Is there a complete gap above band 3 of a hexagonal lattice with plane group p6?

An atom in the infinite continuum has H = −∇² + V with

V = 1.5 [cos(2x − y) + cos(x − 2y) + cos(x + y)] + [cos(3x − y) + cos(2x − 3y) + cos(x + 2y)].

The coordinates are the phases bᵢ·r of the cell's reciprocal basis, so ∇² = ∂x² + ∂x∂y + ∂y², with energies in units of ħ²b₁²/2m. Reciprocal vectors G = (h, j) have integer entries, and |G|² = h² + hj + j². Bound Δ = min E₄(k) − max E₃(k), over the whole Brillouin zone of the primitive cell.

Bounds are rounded outwards (lower ones down, upper ones up), and squared distances are rounded up. Percentages and bounds on Δ come from the printed numbers, unless marked “before rounding” or “by slope”.

Term by term V ≥ −(1.5×3 + 1×3) = −7.5, and subdividing the cell proves V ≥ v = −3.05.

Symmetry and time reversal leave 1/6 of the zone, a triangle with corners Γ = (0, 0), K′ = (2/3, −1/3) and K = (1/3, 1/3), where |k|² ≤ 1/3. Plane waves up to a cutoff give upper bounds. On the rest H(k) ≥ d(G) = (|G| − |k|max)² − 3.05. If every d exceeds 0.2, subtracting Σ V|G⟩⟨G|V/(d − 0.2) over them (Schur) gives a lower matrix, whose levels below 0.2 are lower bounds at every k. Where a coarse search puts the edges, the two matrices give:

G² up to | waves | least d | E₃ at Γ | E₄ at Γ
3 | 13 | (√4 − 0.577)² − 3.05 ≈ −1.0 | ≤ 0.1320, no lower bound | ≤ 0.1800, no lower bound
4 | 19 | (√7 − 0.577)² − 3.05 ≈ 1.2 | [−1.7668, −0.1090] | [−1.1198, 0.0719]
13 | 55 | (√16 − 0.577)² − 3.05 ≈ 8.7 | [−0.2826, −0.2757] | [−0.2103, −0.1991]
27 | 97 | (√28 − 0.577)² − 3.05 ≈ 19.2 | [−0.27997, −0.27930] | [−0.20530, −0.20497]
49 | 187 | (√52 − 0.577)² − 3.05 ≈ 41.0 | [−0.2797563, −0.2797552] | [−0.2051960, −0.2051950]

With 187 waves, the symmetry points and corners show that Δ ≤ −0.2051 + 0.2798 = 0.0747:

k | levels for V = 0 | lower bands, roughly | E₃ | E₄
Γ | 0, 1 (×6) | −0.870, −0.280 | [−0.2798, −0.2797] | [−0.2052, −0.2051]
M = (1/2, 0) | 1/4 (×2), 3/4 (×2) | −0.691, −0.676 | [−0.4640, −0.4639] | [−0.0199, −0.0198]
K′ | 1/3 (×3), 4/3 (×3) | −0.639, −0.623 | [−0.6235, −0.6234] | [0.1389, 0.1390]

In between, use that H(k) − |k|² is affine in k. Cut the domain into six cells and freeze the three lowest states of each centre. Their top Ritz value is at least E₃ and convex in k, so the corners prove E₃ ≤ −0.2503:

corners | top Ritz value there
Γ, (1/6, −1/12), (1/12, 1/12) | −0.2503, −0.3369, −0.3369
(1/12, 1/12), (1/6, −1/12), (1/6, 1/6) | −0.3615, −0.2920, −0.4447
(1/6, −1/12), (1/3, −1/6), (1/6, 1/6) | −0.3511, −0.4202, −0.3504
(1/6, 1/6), (1/3, −1/6), (1/3, 1/12) | −0.4176, −0.3541, −0.4570
(1/6, 1/6), (1/3, 1/12), K | −0.4604, −0.4467, −0.6043
(1/3, −1/6), K′, K | −0.4337, −0.4851, −0.2539

For E₄, cut the domain afresh, and in each cell add to the lower matrix a large multiple of the projector on the centre's three lowest states. That has rank three, so the least eigenvalue μ is still at most E₄. For any point c, μ − |k − c|² is concave in k, so its least value at the corners bounds the whole cell. With rounded entries this gives E₄ ≥ −0.2223:

corners | μ there | c | squared distance to c | least difference
Γ, (1/12, −1/24), (1/12, 1/12) | −0.2223, −0.1866, −0.1349 | Γ | 0, 0.0053, 0.0209 | −0.2223
(1/12, −1/24), (1/6, −1/12), (1/12, 1/12) | −0.1781, −0.1317, −0.1495 | (1/12, −1/24) | 0, 0.0053, 0.0157 | −0.1781
(1/12, 1/12), (1/6, −1/12), (1/6, 1/6) | −0.1227, −0.1719, −0.0255 | (1/6, −1/12) | 0.0209, 0, 0.0625 | −0.1719
(1/6, −1/12), (1/3, −1/6), (1/6, 1/6) | −0.1306, −0.0434, −0.0957 | (0.17, −0.03) | 0.0031, 0.0231, 0.0381 | −0.1338
(1/6, 1/6), (1/3, −1/6), K | −0.0182, −0.1667, 0.1098 | (1/3, −1/6) | 0.0834, 0, 0.2500 | −0.1667
(1/3, −1/6), K′, K | −0.0362, 0.0755, −0.0839 | (0.33, 0.13) | 0.0871, 0.1721, 0.0421 | −0.1260

Conversely, E₃ ≥ −0.2797563 at Γ and E₄ ≤ −0.2051950 there too, so Δ ≤ 0.0745613. The slack is the distance to that, as a share of its size. Now bisect the worst cell repeatedly, each half keeping its parent's bound if that is better. Here the corner values and distances aren't rounded. For comparison, the last column uses only that √(E + 3.05) has slope at most 1 in k, with at least as many cells.

cells | max E₃ ≤ | min E₄ ≥ | Δ ≥ | slack | time | Δ ≥, by slope
1 + 1 | −0.1486 | −0.2474 | −0.0988 | 233% | 26 ms | −1.8365
6 + 6 | −0.2503 | −0.2223 | 0.0280 | 62% | 0.2 s | −0.8635
24 + 24 | −0.2797545 | −0.2051961 | 0.0745584 | 0.0039% | 0.7 s | −0.3506

So 0.0745584 ≤ Δ ≤ 0.0745613, and the gap is complete. Before rounding, the cutoff's uncertainty in the two levels behind the upper bound makes up 69% of this interval. Discarding the cells whose bounds rule them out puts the maximum within 0.0023 of Γ and the minimum within 0.0012 of Γ, up to symmetry.

The same proof at other depths gives:

V scaled by | max E₃ | min E₄ | Δ
0.25 | [0.7690, 0.7691] | [0.7761, 0.7763] | [0.0070, 0.0073]
0.5 | [0.4670, 0.4671] | [0.4921, 0.4922] | [0.0250, 0.0252]
0.75 | [0.1129, 0.1130] | [0.1617, 0.1618] | [0.0487, 0.0489]
1 | [−0.2797563, −0.2797545] | [−0.2051961, −0.2051950] | [0.0745584, 0.0745613]